Bounding H² instead of H: the cluster model in a field on a triangle

Each site has a spin ½ with Pauli matrices X, Y, Z, and a string is a product of these. Enclose the lowest eigenvalue E₀ of
  (a) H = −2X₁Z₂Z₃ − 2Z₁X₂Z₃ − 2Z₁Z₂X₃ − X₁ − X₂ − X₃
  (b) H = −4X₁Z₂Z₃ − 2Z₁X₂Z₃ − 2Z₁Z₂X₃ − 2X₁ − 3X₂ − 3X₃
  (c) H = −3X₁Z₂Z₃ − 3Z₁X₂Z₃ − 3Z₁Z₂X₃ − X₁ − X₂ − X₃

Bounds are rounded outwards (lower ones down, upper ones up). Percentages come from the rounded numbers as printed.

(a) A sum Σ aP of mutually anticommuting strings squares to Σ a², so it is at least −√(Σ a²). Splitting the terms into such groups,
  −X₁ − 2Z₁Z₂X₃ ≥ −√(1 + 4) = −√5
  −X₂ − 2X₁Z₂Z₃ ≥ −√(1 + 4) = −√5
  −X₃ − 2Z₁X₂Z₃ ≥ −√(1 + 4) = −√5
and E₀ ≥ −3√5 ≥ −6.7083.

In H², only commuting pairs leave cross terms:
  2(−2X₁Z₂Z₃)(−2Z₁X₂Z₃) = 8Y₁Y₂
  2(−2X₁Z₂Z₃)(−2Z₁Z₂X₃) = 8Y₁Y₃
  2(−2X₁Z₂Z₃)(−X₁) = 4Z₂Z₃
  2(−2Z₁X₂Z₃)(−2Z₁Z₂X₃) = 8Y₂Y₃
  2(−2Z₁X₂Z₃)(−X₂) = 4Z₁Z₃
  2(−2Z₁Z₂X₃)(−X₃) = 4Z₁Z₂
  2(−X₁)(−X₂) = 2X₁X₂
  2(−X₁)(−X₃) = 2X₁X₃
  2(−X₂)(−X₃) = 2X₂X₃
So H² = 15 + 8Y₁Y₂ + 8Y₁Y₃ + 4Z₂Z₃ + 8Y₂Y₃ + 4Z₁Z₃ + 4Z₁Z₂ + 2X₁X₂ + 2X₁X₃ + 2X₂X₃.

Grouping again,
  2X₁X₂ + 4Z₁Z₃ + 8Y₂Y₃ ≤ √(4 + 16 + 64) = 2√21
  4Z₁Z₂ + 2X₂X₃ + 8Y₁Y₃ ≤ √(16 + 4 + 64) = 2√21
  8Y₁Y₂ + 2X₁X₃ + 4Z₂Z₃ ≤ √(64 + 4 + 16) = 2√21
Thus H² ≤ 15 + 6√21 and E₀ ≥ −6.5189.

For an upper bound, take the state (unnormalized, with Z = 1 on ↑):
  3|↑↑↑⟩ + 2|↑↑↓⟩ + 2|↑↓↑⟩ − 2|↑↓↓⟩ + 2|↓↑↑⟩ − 2|↓↑↓⟩ − 2|↓↓↑⟩ − 3|↓↓↓⟩ on sites 1, 2 and 3, with ⟨X₁⟩ = ⟨X₂⟩ = ⟨X₃⟩ = 4/21, ⟨X₁Z₂Z₃⟩ = ⟨Z₁X₂Z₃⟩ = ⟨Z₁Z₂X₃⟩ = 20/21
This gives ⟨H⟩ = −2·(20/21) − 2·(20/21) − 2·(20/21) − 4/21 − 4/21 − 4/21 = −44/7 ≤ −6.2857.

Hence −6.5189 ≤ E₀ ≤ −6.2857, a gap of 3.7% of the trial energy's depth below the spectrum's mean (at 0). Numerically (uncertified) E₀ ≈ −6.2915, so the lower bound has 98% of the slack.

(b) Grouping the terms,
  −2X₁ − 2Z₁Z₂X₃ ≥ −√(4 + 4) = −2√2
  −3X₂ − 4X₁Z₂Z₃ ≥ −√(9 + 16) = −5
  −3X₃ − 2Z₁X₂Z₃ ≥ −√(9 + 4) = −√13
and E₀ ≥ −5 − 2√2 − √13 ≥ −11.4340.

The cross terms are
  2(−4X₁Z₂Z₃)(−2Z₁X₂Z₃) = 16Y₁Y₂
  2(−4X₁Z₂Z₃)(−2Z₁Z₂X₃) = 16Y₁Y₃
  2(−4X₁Z₂Z₃)(−2X₁) = 16Z₂Z₃
  2(−2Z₁X₂Z₃)(−2Z₁Z₂X₃) = 8Y₂Y₃
  2(−2Z₁X₂Z₃)(−3X₂) = 12Z₁Z₃
  2(−2Z₁Z₂X₃)(−3X₃) = 12Z₁Z₂
  2(−2X₁)(−3X₂) = 12X₁X₂
  2(−2X₁)(−3X₃) = 12X₁X₃
  2(−3X₂)(−3X₃) = 18X₂X₃
So H² = 46 + 16Y₁Y₂ + 16Y₁Y₃ + 16Z₂Z₃ + 8Y₂Y₃ + 12Z₁Z₃ + 12Z₁Z₂ + 12X₁X₂ + 12X₁X₃ + 18X₂X₃.

Grouping again,
  12X₁X₂ + 12Z₁Z₃ + 8Y₂Y₃ ≤ √(144 + 144 + 64) = 4√22
  12Z₁Z₂ + 18X₂X₃ + 16Y₁Y₃ ≤ √(144 + 324 + 256) = 2√181
  16Y₁Y₂ + 12X₁X₃ + 16Z₂Z₃ ≤ √(256 + 144 + 256) = 4√41
Thus H² ≤ 46 + 4√22 + 4√41 + 2√181 and E₀ ≥ −10.8297.

For an upper bound, take the state:
  4|↑↑↑⟩ + 2|↑↑↓⟩ + 2|↑↓↑⟩ + 3|↑↓↓⟩ + 3|↓↑↑⟩ + 2|↓↑↓⟩ + 2|↓↓↑⟩ + 4|↓↓↓⟩ on sites 1, 2 and 3, with ⟨X₁⟩ = 32/33, ⟨X₂⟩ = ⟨X₃⟩ = 28/33, ⟨X₁Z₂Z₃⟩ = 16/33, ⟨Z₁X₂Z₃⟩ = ⟨Z₁Z₂X₃⟩ = 4/33
This gives ⟨H⟩ = −4·(16/33) − 2·(4/33) − 2·(4/33) − 2·(32/33) − 3·(28/33) − 3·(28/33) = −104/11 ≤ −9.4545.

Hence −10.8297 ≤ E₀ ≤ −9.4545, a gap of 15% of the trial energy's depth below the spectrum's mean (at 0). Numerically E₀ ≈ −9.4550, so the lower bound has over 99% of the slack.

(c) Grouping the terms,
  −X₁ − 3Z₁Z₂X₃ ≥ −√(1 + 9) = −√10
  −X₂ − 3X₁Z₂Z₃ ≥ −√(1 + 9) = −√10
  −X₃ − 3Z₁X₂Z₃ ≥ −√(1 + 9) = −√10
and E₀ ≥ −3√10 ≥ −9.4869.

The cross terms are
  2(−3X₁Z₂Z₃)(−3Z₁X₂Z₃) = 18Y₁Y₂
  2(−3X₁Z₂Z₃)(−3Z₁Z₂X₃) = 18Y₁Y₃
  2(−3X₁Z₂Z₃)(−X₁) = 6Z₂Z₃
  2(−3Z₁X₂Z₃)(−3Z₁Z₂X₃) = 18Y₂Y₃
  2(−3Z₁X₂Z₃)(−X₂) = 6Z₁Z₃
  2(−3Z₁Z₂X₃)(−X₃) = 6Z₁Z₂
  2(−X₁)(−X₂) = 2X₁X₂
  2(−X₁)(−X₃) = 2X₁X₃
  2(−X₂)(−X₃) = 2X₂X₃
So H² = 30 + 18Y₁Y₂ + 18Y₁Y₃ + 6Z₂Z₃ + 18Y₂Y₃ + 6Z₁Z₃ + 6Z₁Z₂ + 2X₁X₂ + 2X₁X₃ + 2X₂X₃.

Grouping again,
  2X₁X₂ + 6Z₁Z₃ + 18Y₂Y₃ ≤ √(4 + 36 + 324) = 2√91
  6Z₁Z₂ + 2X₂X₃ + 18Y₁Y₃ ≤ √(36 + 4 + 324) = 2√91
  18Y₁Y₂ + 2X₁X₃ + 6Z₂Z₃ ≤ √(324 + 4 + 36) = 2√91
Thus H² ≤ 30 + 6√91 and E₀ ≥ −9.3401.

For an upper bound, take the state:
  4|↑↑↑⟩ + 3|↑↑↓⟩ + 3|↑↓↑⟩ − 3|↑↓↓⟩ + 3|↓↑↑⟩ − 3|↓↑↓⟩ − 3|↓↓↑⟩ − 4|↓↓↓⟩ on sites 1, 2 and 3, with ⟨X₁⟩ = ⟨X₂⟩ = ⟨X₃⟩ = 6/43, ⟨X₁Z₂Z₃⟩ = ⟨Z₁X₂Z₃⟩ = ⟨Z₁Z₂X₃⟩ = 42/43
This gives ⟨H⟩ = −3·(42/43) − 3·(42/43) − 3·(42/43) − 6/43 − 6/43 − 6/43 = −396/43 ≤ −9.2093.

Hence −9.3401 ≤ E₀ ≤ −9.2093, a gap of 1.4% of the trial energy's depth below the spectrum's mean (at 0). Numerically E₀ ≈ −9.2111, so the lower bound has 99% of the slack.